Bounds without integrals for a linear rotor in an axial field

(a) A linear rotor has H = L² + V with V = −cos θ, in units of its rotational constant. E₀ is its lowest energy with L_z = 1. Enclose E₀ between the extremes of local energies.
(b) As in (a), with V = −4 cos θ.
(c) As in (a), with V = −16 cos θ.

Bounds are rounded outwards (lower ones down, upper ones up). Gaps and percentages come from the rounded numbers as printed.

(a) Writing ψ = f(θ) sin θ e^(iϕ) turns H into −∇² + V on f, where ∇²f = f″ + 3f′ cot θ, with weight sin³θ, and V gains the constant 2. With c = cos θ ∈ [−1, 1] and the constant 2 included, V = 2 − c.

The positive function φ = exp(−∫W dθ) has the local energy U = Hφ/φ = V + div W − W², where div W = W′ + 3W cot θ. Barta's inequality gives E₀ ≥ inf U. If φ has finite energy, its energy is an average of U, so E₀ ≤ sup U too.

With W = a sin θ, U = a²c² + (4a − 1)c + 2 − a², and inf U is largest near a = 0.246. For W = (1/4) sin θ,
  div W = c and W² = 1/16 − c²/16
  U = c²/16 + 31/16
  U − 31/16 = c²/16 ≥ 0
so E₀ ≥ 31/16 > 1.937.

The same form can make sup U small instead. For W = (1/4) sin θ,
  div W = c and W² = 1/16 − c²/16
  U = c²/16 + 31/16
  2 − U = 1/16 − c²/16 = (1/16)(1 − c²) ≥ 0
so E₀ ≤ 2. Here φ is smooth and bounded.

So 1.937 ≤ E₀ ≤ 2.000, a gap of 2.1% of the height above the bottom of the well (2.95). Numerically (uncertified) E₀ ≈ 1.9503. On the same scale the lower bound misses it by 0.45%, and the upper by 1.7%.

(b) With c = cos θ ∈ [−1, 1] and the constant 2 included, V = 2 − 4c.

With W = (bc + a) sin θ, U = b²c⁴ + 2abc³ + (a² − b² + 5b)c² + (−2ab + 4a − 4)c − a² − b + 2, and inf U is largest near a = 0.929 and b = −0.117. For W = (15/16 − c/8) sin θ,
  div W = −5c²/8 + 15c/4 + 1/8 and W² = −c⁴/64 + 15c³/64 − 221c²/256 − 15c/64 + 225/256
  U = c⁴/64 − 15c³/64 + 61c²/256 − c/64 + 319/256
  U − 249/200 = (c − 1/30)²[(1 − c)(209/960 − c/64) + 1/200] + (457/540000 − 7c/13500) ≥ 0
so E₀ ≥ 249/200 = 1.245.

The same form can make sup U small instead. For W = (49/50 − c/5) sin θ,
  div W = −c² + 98c/25 + 1/5 and W² = −c⁴/25 + 49c³/125 − 2301c²/2500 − 49c/125 + 2401/2500
  U = c⁴/25 − 49c³/125 − 199c²/2500 + 39c/125 + 3099/2500
  3349/2500 − U = (c − 1/2)²[(c + 1)(49/125 − c/25) + 1/125] + 26c²/625 ≥ 0
so E₀ ≤ 3349/2500 < 1.340. Here φ is smooth and bounded.

So 1.245 ≤ E₀ ≤ 1.340, a gap of 1.8% of the height above the bottom of the well (5.27). Numerically (uncertified) E₀ ≈ 1.2699. On the same scale the lower bound misses it by 0.47%, and the upper by 1.3%.

(c) With c = cos θ ∈ [−1, 1] and the constant 2 included, V = 2 − 16c.

With W = (bc + a) sin θ, U = b²c⁴ + 2abc³ + (a² − b² + 5b)c² + (−2ab + 4a − 16)c − a² − b + 2, and inf U is largest near a = 2.67 and b = −0.477. For W = (8/3 − 7c/15) sin θ,
  div W = −7c²/3 + 32c/3 + 7/15 and W² = −49c⁴/225 + 112c³/45 − 517c²/75 − 112c/45 + 64/9
  U = 49c⁴/225 − 112c³/45 + 114c²/25 − 128c/45 − 209/45
  U + 157/30 = (c − 1/2)²[(1 − c)(154/75 − 49c/225) + 787/5940] + (361/7425)(c − 71/76)² ≥ 0
so E₀ ≥ −157/30 > −5.24.

The same form can make sup U small instead. For W = (19/5 − 9c/5) sin θ,
  div W = −9c² + 76c/5 + 9/5 and W² = −81c⁴/25 + 342c³/25 − 56c²/5 − 342c/25 + 361/25
  U = 81c⁴/25 − 342c³/25 + 11c²/5 + 322c/25 − 266/25
  −22/5 − U = (c + 1)[(c − 2/3)²(897/100 − 81c/25) + (363/100)(c − 26/33)²] ≥ 0
so E₀ ≤ −22/5 = −4.4. Here φ is smooth and bounded.

So −5.24 ≤ E₀ ≤ −4.40, a gap of 7.8% of the height above the bottom of the well (10.8). Numerically (uncertified) E₀ ≈ −5.166. On the same scale the lower bound misses it by 0.69%, and the upper by 7.1%.